Exact dimer ground states of a spin-(1, 1, ½) chain with one dimer and a lone spin per cell

Each cell n ∈ ℤ has spins aₙ, bₙ and cₙ of lengths 1, 1 and ½ (ħ = 1), in that order. With Tₙ = aₙ + bₙ,

H = D + λV, D = Σₙ 0.5 Tₙ², V = Σₙ [bₙ·Tₙ₊₁ + cₙ·Tₙ₊₁ − cₙ·Tₙ − cₙ₊₁·Tₙ].

Singlets on these dimers have energy 0. Bracket the range −λ₋ ≤ λ ≤ λ₊ in which no state is lower.

Bounds are rounded outwards (lower ones down, upper ones up), but values after ≈ are rounded to the nearest. Percentages come from the printed bounds.

If C is a spin, or a sum of spins, outside a dimer of total spin T, and has length at most ℓ, then −r T²/2 ≤ C·T ≤ ℓ T²/2, with r = 1 for ℓ = ½ and ℓ + 1 otherwise, the triplet being the worst case. H ≥ 0 as long as each dimer's term in D pays for its terms in λV.

For λ > 0, the terms of V, grouped by dimer, obey (bₙ₋₁ + cₙ₋₁)·Tₙ − (cₙ + cₙ₊₁)·Tₙ ≥ −(5/2 + 1) Tₙ²/2, so λ₊ ≥ 2/7. H is also the sum of the translates of

0.25 T₂² + 0.25 T₃² + λ[b₂·T₃ + (5/6) c₁·T₂ + (1/6) c₂·T₃ − 0.5 c₂·T₂ − 0.5 c₃·T₃ − c₃·T₂],

which on c₁…c₃ first turns negative at |λ| = 0.3411 for total spin ½, 0.3408 for 3/2, 0.4105 for 5/2 and 0.5718 for 7/2 (and no sooner for any other), so λ₊ ≥ 0.34.

Any state with ⟨λV⟩ < 0 wins once |λ| > ⟨D⟩/|⟨V⟩|. Trial states that gained little or nothing are left out. As a product state that repeats every cell, couple c₁ + a₂ (spin 3/2) with b₂ to total spin ½, pointing up, so that ⟨c₁·b₂⟩ = −5/6, ⟨a₂·b₂⟩ = −5/3, ⟨cᶻ₁⟩ = 5/18, ⟨aᶻ₂⟩ = 5/9 and ⟨bᶻ₂⟩ = −1/3. Per cell this has ⟨D⟩ = 1/3 and ⟨V⟩ = −43/81, so λ₊ ≤ 27/43 ≈ 0.6279. The best state of a finite run, with singlets and unpolarized lone spins elsewhere, gives λ₊ ≤ 0.5949 on a₁…b₂ (total spin ½), 0.5021 on a₁…c₂ (1), 0.4610 on c₁…c₃ (½) and 0.4291 on a₁…c₃ (3/2). Matrix-product states of bond dimension χ give λ₊ ≤ 0.7063/1.6561 ≤ 0.4265 (χ = 4), 0.38796/0.97330 ≤ 0.3987 (χ = 8) and 0.36756/0.93212 ≤ 0.3944 (χ = 16). The shares printed above for c₁…c₃ are rounded, so its optimized bound below is higher. Sharing each term among its copies in a cluster, equally or optimally, gives these lower bounds on λ₊:

best cluster tried of each length | equal shares | optimized | short of 0.3944 by | time
a₁…c₂ | 0.271 | 0.331 | 16% | 0.07 s
c₁…c₃ | 0.316 | 0.341 | 14% | 0.1 s
b₁…c₃ | 0.260 | 0.350 | 11% | 0.4 s
a₁…c₃ | 0.301 | 0.362 | 8.2% | 4 s

So 0.362 ≤ λ₊ ≤ 0.3944. The lower bound comes from the row a₁…c₃, and the upper from the state with χ = 16, by separate certificates that are not printed.

For λ < 0, the terms of −V, grouped by dimer, obey (cₙ + cₙ₊₁)·Tₙ − (bₙ₋₁ + cₙ₋₁)·Tₙ ≥ −(2 + 3/2) Tₙ²/2, so λ₋ ≥ 2/7. H is also the sum of the translates of

0.31 T₂² + 0.19 T₃² + λ[b₂·T₃ + 0.76 c₁·T₂ + 0.24 c₂·T₃ − 0.6 c₂·T₂ − 0.4 c₃·T₃ − c₃·T₂],

which on c₁…c₃ first turns negative at |λ| = 0.3421 for total spin ½, 0.3419 for 3/2, 0.4617 for 5/2 and 0.5379 for 7/2 (and no sooner for any other), so λ₋ ≥ 0.341.

As a product state that repeats every two cells, couple a₁ + c₂ (spin 3/2) with b₁ to total spin ½, pointing up, so that ⟨a₁·b₁⟩ = −5/3, ⟨b₁·c₂⟩ = −5/6, ⟨aᶻ₁⟩ = 5/9, ⟨cᶻ₂⟩ = 5/18 and ⟨bᶻ₁⟩ = −1/3; likewise a₂ + c₃ with b₂, pointing down. Per cell this has ⟨D⟩ = 1/3 and ⟨V⟩ = 43/81, so λ₋ ≤ 27/43 ≈ 0.6279. Finite runs give λ₋ ≤ 1/2 on a₁…c₂ (total spin 0), 0.4385 on c₁…c₃ (½) and 0.3778 on a₁…c₃ (½). Matrix-product states give λ₋ ≤ 0.26229/0.70126 ≤ 0.3741 (χ = 8) and 0.30573/0.82765 ≤ 0.3694 (χ = 16). The shares printed above for c₁…c₃ are rounded, so its optimized bound below is higher. Clusters give these lower bounds on λ₋:

best cluster tried of each length | equal shares | optimized | short of 0.3694 by | time
a₁…c₂ | 0.324 | 0.328 | 11% | 0.05 s
c₁…c₃ | 0.309 | 0.342 | 7.4% | 0.1 s
b₁…c₃ | 0.254 | 0.351 | 5.0% | 0.3 s
a₁…c₃ | 0.280 | 0.354 | 4.2% | 4 s

So 0.354 ≤ λ₋ ≤ 0.3694. The lower bound comes from the row a₁…c₃, and the upper from the state with χ = 16, by separate certificates that are not printed.